Weighted clusters for the mixed-spin (1/2, 1) Heisenberg model on a modulated body-centred cubic lattice, J = (0.5, 1)

Spins 1/2 (A sites) and 1 (B sites) sit on an infinite body-centred cubic lattice with a periodic pattern of couplings. Its 3D cell has three sites (A1, A2, B), and A2(−1,0,0) is A2 shifted by (−1,0,0) cells. Each cell's twelve bonds form two symmetry classes:
class 1, J₁ = 0.5: A1–A2, A1–A2(−1,0,0), A1–A2(0,−1,0), A1–A2(−1,−1,0) (making sheets)
class 2, J₂ = 1: A1–B, A1–B(−1,0,0), A1–B(0,1,0), A1–B(−1,1,0), A2–B(0,0,1), A2–B(−1,0,1), A2–B(0,1,1), A2–B(−1,1,1) (making sheets)
H = Σ J Sᵢ·Sⱼ counts each bond once, with ħ = 1. Bound the ground-state energy per site, e.

Bounds are rounded outwards (lower ones down, upper ones up), and a tiny safety margin can shift even round values. Unless stated otherwise, gaps and percentages come from the printed numbers.

Let c₁, c₂ be the means of ⟨S·S⟩ over each class. Then e = (2/3)c₁ + (8/3)c₂. Adding angular momenta shows 4c₂ ≥ −5/2 on a four-arm star (A1, B, B(−1,0,0), B(0,1,0), B(−1,1,0)) and 4c₁ + 4c₂ ≥ −7/2 on an eight-arm star. Multiplying by 0.5 and 1/6 and summing gives e ≥ −1.8334.

Any state bounds e from above. These repeat a unit along the given cell vectors, perhaps with commuting or disjoint gates on top, so that interval arithmetic can evaluate them on the infinite lattice.
optimized unit | repeated by | e ≤
six unentangled spins | (1,1,−2) (1,0,0) (0,1,0) | −1.5 + 10⁻⁶
six spins with 24 commuting gates exp(−iθSᶻSᶻ), one a bond, in local axes | (1,1,−2) (1,0,0) (0,1,0) | −1.6650
two 12-site clusters | (2,0,0) (1,1,−2) (0,2,0) | −1.6082
two 12-site clusters joined by three 4-site, two 3-site and three 2-site gates | (2,0,0) (1,1,−2) (0,2,0) | −1.6558

For Anderson's cluster bound, spread one cell's total couplings, 2 for c₁ and 8 for c₂, over the matching terms in a cluster, to make an operator W. Averaged over its symmetry copies, ⟨W⟩ = 3e in the ground state, so e ≥ λ/3 for its lowest eigenvalue λ. The weights can be tuned, and other terms added with weights that cancel over equivalent places, since neither changes that average. These are six of 50 clusters tried with tuned weights, each the best trade-off of bound and simplicity in its size range, except V, picked as a weaker contrast:
I, A1 with three of its eight neighbours: A1, A2(−1,−1,0), B, B(−1,1,0)
II, a class-2 square with two of its 22 neighbours: A1, B, A2(0,0,−1), B(−1,1,0), B(−1,0,0), A1(0,0,−1)
III, a square with six of its 22 neighbours: A1, A2, A1(1,1,0), B(0,1,0), A1(1,0,0), A1(0,1,0), A2(0,0,−1), A2(1,1,−1), A2(1,0,−1), A2(0,1,−1)
IV, a class-2 bond with nine of its 14 neighbours: A1, B, A2(0,0,−1), B(−1,1,0), A2(0,−1,0), A1(1,0,0), A1(0,−1,0), B(−1,0,0), B(0,1,0), A2, A2(−1,−1,0)
V, B with its eight neighbours and two further sites: B, A1, A1(1,0,0), A1(0,−1,0), A2(0,0,−1), A1(1,−1,0), A2(1,0,−1), A2(0,−1,−1), A2(1,−1,−1), A2(0,−1,0), A1(1,0,−1)
VI, a class-2 bond with ten of its 14 neighbours: A1, B, A2(0,−1,0), A1(1,−1,0), A2(0,0,−1), A1(1,0,0), A1(0,−1,0), B(−1,0,0), B(0,1,0), B(−1,1,0), A2, A2(−1,−1,0)

The table has certified lower bounds on e, with the number of free weights in brackets. The gap is from a row's best bound to the best trial state's energy, relative to that energy's magnitude, 1.6650.
cluster | sites | bonds by class | equal weights | tuned weights | added pair terms | added four-site terms | gap | seconds
I | 4 | 1+2 | −2.1330 | none free | none free | none free | 28% | <0.1
II | 6 | 1+6 | −1.9628 | −1.9320 (3) | none free | −1.9320 (6) | 16% | 0.1
III | 10 | 4+8 | −1.8973 | −1.8972 (1) | −1.8972 (3) | −1.8971 (28) | 14% | 0.2
IV | 11 | 7+12 | −1.8788 | −1.8059 (10) | −1.8044 (22) | not run | 8.4% | 3
V | 11 | 8+8 | −1.8914 | none free | none free | none free | 14% | <0.1
VI | 12 | 8+13 | −1.8966 | −1.8050 (12) | −1.8018 (28) | not run | 8.2% | 7
On VI, tuned weights close 40% of the gap from −1.8966 and added pair terms 1.4%.

Number the sites of IV from 1 to 11. Each row's terms share its weight evenly.
for | terms | equal weight | mean in a ground state of that W | tuned weight
c₁ | 1–5 | 2/7 | −0.247 | 0.8
c₁ | 1–10, 1–11 | 4/7 | −0.241 | 1.4
c₁ | 5–6, 5–7 | 4/7 | −0.265 | −0.1
c₁ | 6–10, 7–11 | 4/7 | −0.259 | −0.1
c₂ | 1–2 | 2/3 | −0.594 | 1.8
c₂ | 1–4 | 2/3 | −0.618 | 1.8
c₂ | 1–8, 1–9 | 4/3 | −0.605 | 3.7
c₂ | 2–3 | 2/3 | −0.602 | 0.1
c₂ | 2–6, 2–7 | 4/3 | −0.678 | 0.1
c₂ | 3–4 | 2/3 | −0.629 | 0.1
c₂ | 3–8, 3–9 | 4/3 | −0.615 | 0.3
c₂ | 6–9, 7–8 | 4/3 | −0.727 | 0.1
Equal weights let c₂ be −0.727 on 6–9 but −0.594 on the equivalent 1–2. Tuning gives these two terms the weights 0.050 and 1.8, and both means become −0.618 in a mixture of the tuned W's lowest states. For total Sᶻ = 3/2, 5/2, 7/2, 9/2, 11/2, W's lowest levels are −5.4195, −5.4195, −5.4195, −5.3728, −5.3057, and no other sector goes below the least of them. With these rounded weights, interval Cholesky factorization proves W ≥ −5.4195, so e ≥ −1.8065. The table's −1.8059 comes from a separate certificate, with the weights tuned to seven decimals.

That optimum still tells apart operators that the lattice makes equivalent. Added terms equalize the sets (a) and (b) in turn, each the best of up to four tried, using two of the twelve further free weights.
set | added terms | mean just before its turn | weight
(a) | S·S on 2–5 | 0.476 | −0.63
(a) | S·S on 8–11, 9–10 | 0.483 | 0.63
(b) | S·S on 3–5 | −0.262 | −0.091
(b) | S·S on 3–10, 3–11 | −0.216 | 0.091
The twelve earlier weights are now 0.675, 1.611, −0.28, −0.006, 1.892, 1.82, 3.608, 0.19, 0.162, 0.126, 0.211, −0.009. With this rounding, W ≥ −5.4141, so e ≥ −1.8047, a gain of 0.0018. With unrounded weights, the two steps bring 37% and 63% of the gain. The table's −1.8044 comes from a separate certificate, with all 22 free weights tuned to seven decimals.

The best lower bound is the table's entry for VI with added pair terms, whose certificate isn't printed. So −1.8018 ≤ e ≤ −1.6650, which is 0.1650 to 0.3018 below the unentangled state's −1.5. Quantum Monte Carlo on 1152 sites at temperature 1/20 gives an uncertified −1.6929 ± 0.0002, 80% of the way from the lower bound to the upper.
uncertified mean | optimum of cluster VI | best trial state | difference × coefficient in e
c₁ | −0.2401 | −0.2457 | −0.0037
c₂ | −0.6156 | −0.5630 | 0.1403
The last column adds up to 0.1366, which differs from cluster VI's gap of 0.1368 owing to rounding.

Retuning cluster IV, without added terms, at other values of J₁ gives these bounds, beside its uncertified means:
J₁ | e ≥ | c₁ | c₂
−0.1 | −1.7001 | 0.25 | −0.62
0.1 | −1.6908 | −0.19 | −0.62
0.3 | −1.7453 | −0.22 | −0.62
0.7 | −1.8714 | −0.25 | −0.61
0.9 | −1.9408 | −0.27 | −0.61
1.3 | −2.0890 | −0.29 | −0.60
Used as a trial state at another J₁, the original ground state has energy e + ((4/3)c₁)(J₁ − 0.5), which can't be below that row's bound. Since e ≤ −1.6650, J₁ = 1.3 gives c₁ ≥ (−2.0890 + 1.6650)/(16/15) ≥ −0.398 and J₁ = −0.1 gives c₁ ≤ (−1.7001 + 1.6650)/(−0.8) ≤ 0.044.